A particle in a floor plan of twelve rectangles

· A B C ·
· D E F ·
G H I J K
L · · · ·

The columns are 1, 2, 1, 4 and 2 wide, and the rows, from the top, 1, 3, 2 and 2 high. Bound the lowest eigenvalue λ of the continuum −∇² in the lettered region, with ψ = 0 on its walls. How is the kinetic energy shared between the directions?

Bounds, including the ranges in percent, are rounded outwards (lower ones down, upper ones up). Gaps and those ranges come from the printed bounds.

Enlarging the region lowers λ, so the enclosing 10×8 box gives λ ≥ π²(1/100 + 1/64) ≥ 0.2529. Rounding it into a disc of the same area 50 also lowers it (Faber–Krahn), so λ ≥ 2.4048²π/50 ≥ 0.3633. Along a wall-to-wall chord of length ℓ, the kinetic energy is at least π²/ℓ² per unit probability. Summed over the axis-parallel chords through a point, 1/ℓ² is 1/100 + 1/36 = 17/450 in H, I and J; 1/49 + 1/36 = 85/1764 in A, B, C, D, E and F; 1/100 + 1/16 = 29/400 in G; 1/100 + 1/4 = 13/50 in K; 1/16 + 1 = 17/16 in L. So λ ≥ 17π²/450 ≥ 0.3728.

The inscribed 7×6 rectangle ABCDEFHIJ gives λ ≤ 85π²/1764 ≤ 0.4756. A better trial state mixes the normalized ground states of two rectangles, each extended by zero: u₁ on ABCDEFHIJ (7×6, level 0.4756) and u₂ on GHIJK (10×2, level 2.567). Where they overlap, (∫uᵢuⱼ, ∫∇uᵢ·∇uⱼ) is (0.335, 0.126) for u₁u₂. These are rounded to the safe side, and ψ = 50u₁ + u₂ has ∫ψ² ≥ 2534.5 and ∫|∇ψ|² ≤ 1204.167, so λ ≤ 0.4752.

Hersch's method gives each shared edge its own number p, and adds p∫ψ² over that edge to the energy on one side and −p∫ψ² on the other, which changes nothing in total. Each rectangle then separates into intervals with these Robin coefficients at their ends (∞ at walls), and λ is at least the lowest rectangle's level. The table gives each interval's two coefficients and its ground state, with rounded constants and coordinates measured within the rectangle, and adds up the exact levels, each rounded down.

rectangle | x ends: ground state | y ends: ground state | level ≥
A | (∞, −0.383): sin(0.409x) | (−0.899, ∞): sin(0.545(1−y)) | 0.1675 + 0.2969 = 0.4644
B | (0.383, −0.091): cos(0.484x − 0.67) | (−0.922, ∞): sin(0.480(1−y)) | 0.2340 + 0.2303 = 0.4643
C | (0.091, ∞): sin(0.443(4−x)) | (−0.909, ∞): sin(0.518(1−y)) | 0.1965 + 0.2680 = 0.4645
D | (∞, −0.339): sin(0.476x) | (0.2, 0.899): sin(0.488(3−y) + 0.50) | 0.2265 + 0.2378 = 0.4643
E | (0.339, −0.103): cos(0.432x − 0.67) | (0.309, 0.922): sin(0.527(3−y) + 0.52) | 0.1862 + 0.2779 = 0.4641
F | (0.103, ∞): sin(0.449(4−x)) | (0.264, 0.909): sin(0.512(3−y) + 0.51) | 0.2016 + 0.2616 = 0.4632
G | (∞, −1.425): sinh(1.18x) | (3.066, ∞): sin(1.36(2−y)) | −1.3887 + 1.8545 = 0.4658
H | (1.425, −0.312): sin(0.253x + 0.18) | (∞, −0.2): sin(0.632y) | 0.0637 + 0.3996 = 0.4633
I | (0.312, −0.074): cos(0.446x − 0.61) | (∞, −0.309): sin(0.515y) | 0.1989 + 0.2655 = 0.4644
J | (0.074, 1.425): sin(0.377(4−x) + 0.26) | (∞, −0.264): sin(0.568y) | 0.1418 + 0.3223 = 0.4641
K | (−1.425, ∞): sinh(1.42(2−x)) | (∞, ∞): sin(πy/2) | −2.0026 + 2.4674 = 0.4648
L | (∞, ∞): sin(πx) | (∞, −3.066): sinh(3.07y) | 9.8696 − 9.4002 = 0.4694

Hence λ ≥ 0.4632, set by F. Subdividing tightens this. Each row below uses the optimal p on its grid for the lower bound, and Rayleigh–Ritz with piecewise biquadratic functions for the upper one. Graded parts grow as 1:3:5:… from both ends.

parts per side | numbers p | functions | lower | upper | gap/upper | time
1 | 15 | 31 | 0.4637 | 0.4720 | 1.8% | 7 ms
2 equal | 78 | 157 | 0.4659 | 0.4697 | 0.81% | 20 ms
4 equal | 348 | 697 | 0.4674 | 0.4693 | 0.40% | 40 ms
8 equal | 1464 | 2929 | 0.46826 | 0.46908 | 0.17% | 0.1 s
8 graded | 1464 | 2929 | 0.46863 | 0.46900 | 0.079% | 0.1 s
16 graded | 6000 | 12001 | 0.46887 | 0.46899 | 0.026% | 0.7 s

The certificate's 0.4632 closes 94% of the gap between the chords' 0.3728 and the upper bound 0.46899.

Let T be the ground state's kinetic energy along the x axis. Multiplying that term by t is the same as dividing lengths along the axis by √t, and the new level is at most 0.46899 + (t − 1)T.

t | lower | upper | hence
0.25 | 0.32364 | 0.32368 | T ≤ 0.194
0.64 | 0.39956 | 0.39967 | T ≤ 0.193
0.81 | 0.43234 | 0.43249 | T ≤ 0.193
1.21 | 0.50890 | 0.50914 | T ≥ 0.190
1.44 | 0.55260 | 0.55289 | T ≥ 0.190
4 | 1.0260 | 1.0271 | T ≥ 0.185

With 0.46887 ≤ λ ≤ 0.46899, T is 40% to 42% of λ along x (the best trial state has 40.9%).